⁵⁹Ni in the p3/2–f5/2–p1/2–g9/2 shell model with a Gaussian force

⁵⁹Ni is modelled as three neutrons outside an inert ⁵⁶Ni core, in the finite basis of the orbits 1p3/2, 0f5/2, 1p1/2 and 0g9/2 at ε = 0, 0.8, 1.1 and 3.5 MeV. They interact only through the force v exp(−r₁₂²/(0.8 b)²), for oscillator orbitals of length b, with v = −40 MeV in spin singlets and 0 MeV in triplets. Bound the ground-state energy E, the lowest of 163 levels.

Bounds are rounded outwards (lower ones down, upper ones up). Gaps come from the printed numbers.

Some diagonal elements of the interaction V, in MeV:
p3/2–p3/2, J = 0, 2: −1.57, −0.46
p3/2–f5/2, J = 1…4: 0, −0.16, −0.06, −0.63
p3/2–p1/2, J = 1, 2: 0, −0.92
f5/2–f5/2, J = 0, 2, 4: −1.43, −0.47, −0.20
f5/2–p1/2, J = 2, 3: −0.57, −0.05
p1/2–p1/2, J = 0: −0.78
Between J = 0 pairs in p3/2, f5/2, p1/2, g9/2, V ≈ [−1.57, −0.59, −1.11, −0.74; −0.59, −1.43, −0.42, −1.39; −1.11, −0.42, −0.78, −0.52; −0.74, −1.39, −0.52, −1.63].

Average over all determinants of (p3/2)³. Pair counts times means of the unrounded V are 3·(−0.645) for p3/2–p3/2. With Σε = 0, this centroid gives E ≤ −1.93.

H is the sum over 3 pairs of V + (ε₁ + ε₂)/2, whose lowest eigenvalues are at least −2.799 (J = 0⁺), −1.276 (J = 2⁺), −0.613 (J = 0⁺) and −0.306 (J = 4⁺). So E ≥ 3·(−2.799) ≥ −8.40. By Sasaki's bound one pair state holds at most (3 − 1)/2 = one pair, so filling the multiplets gives E ≥ 1·(−2.799) + 2·(−1.276) ≥ −5.36.

Minimizing ⟨H⟩ over two-body density matrices that obey necessary conditions gives a lower bound. Coupled to good angular momentum, the matrix has 65 entries. D, Q and G require ⟨O†O⟩ ≥ 0 for O = aa, a†a† and a†a, and T1 and T2 require ⟨O†O + OO†⟩ ≥ 0 for a†a†a† and a†a†a, in blocks labelled by the rank and parity of O. Where a row's optimum clearly violates a block not yet imposed, one is named.
conditions | blocks, largest size | E ≥ | gap | violated eigenvalue | time
D | 13, 6 | −8.40 | 152% | G(1⁺): −0.41 | 20 ms
DQ | 26, 6 | −8.40 | 152% | G(1⁺): −0.41 | 40 ms
DG | 29, 9 | −3.74 | 30% | T2(1/2⁻): −0.0081 | 70 ms
DQG | 42, 9 | −3.74 | 30% | T2(1/2⁻): −0.0081 | 90 ms
+T1 | 63, 16 | −3.74 | 30% | T2(5/2⁻): −0.0080 | 0.2 s
+T2 | 88, 50 | −3.72 | 30% | – | 1 s
From above, Hartree–Fock (80 ms) gives −2.14 and diagonalization in the better parity sector (87 states, 10 ms) gives −2.59. So −3.72 ≤ E ≤ −2.59 MeV, with the lower bound from the +T2 row, whose own certificate isn't printed. Gaps to that upper bound are shares of 3.83 MeV, the depth of V's lowest eigenvalue.

In the trial state, the DQG certificate's squares make up its gap of 1.15 MeV (G 100%, D under 1%). Of its 16 G blocks, these matter most. Listed, from unrounded values, are the lowest eigenvalue at the DQ optimum, the MeV lost if the block is dropped, its squares' value in the trial state, and the main transitions in its leading square.
block | eigenvalue | loss | value | transitions
(1⁺) | −0.41 | 1.2 | 0.71 | 87% g9/2→g9/2, 10% p3/2→p3/2
(3⁺) | −0.41 | 0.022 | 0.18 | 90% g9/2→g9/2, 5% p3/2→p3/2
(3⁻) | −0.07 | 0.0065 | 0.02 | 66% g9/2→p3/2, 29% g9/2→f5/2
(2⁺) | −0.29 | 0.0053 | 0.21 | 55% f5/2→p3/2, 18% f5/2→p1/2, 11% p1/2→p3/2

The orbits' occupations (uncertified), and the number of pairs in the fullest J = 0 state, with I the total spin:
optimum | p3/2 | f5/2 | p1/2 | g9/2 | pairs | ⟨I²⟩
DQ | 1.65 | 0.65 | 0.43 | 0.27 | 3.00 | −18.8
DQG | 2.23 | 0.37 | 0.32 | 0.08 | 1.27 | 0.0
+T1 | 2.22 | 0.38 | 0.32 | 0.08 | 1.27 | 0.0
+T2 | 2.21 | 0.39 | 0.32 | 0.08 | 1.28 | 0.02
Hartree–Fock | 2.90 | 0.005 | 0.09 | 0 | 0.45 | 3.9
diagonalization | 2.59 | 0.19 | 0.18 | 0.04 | 0.56 | 3.8
The +T2 optimum is still no state, as an odd number of nucleons has ⟨I²⟩ ≥ 3/4.

Neighbouring nuclei, with the same H, have these two lower bounds and upper bound:
nucleus | DQG | +T2 | E ≤
⁵⁸Ni | −2.36 | −2.36 | −2.35
⁵⁹Ni | −3.74 | −3.72 | −2.59
⁶⁰Ni | −5.25 | −5.20 | −5.18
⁶¹Ni | −6.76 | −6.68 | −5.58
Removing a neutron from ⁵⁹Ni changes E by 0.23 to 1.37 MeV. E(⁵⁸Ni) + E(⁶⁰Ni) − 2E(⁵⁹Ni) is between −2.38 and −0.09, so ⁵⁹Ni lies above its neighbours' mean.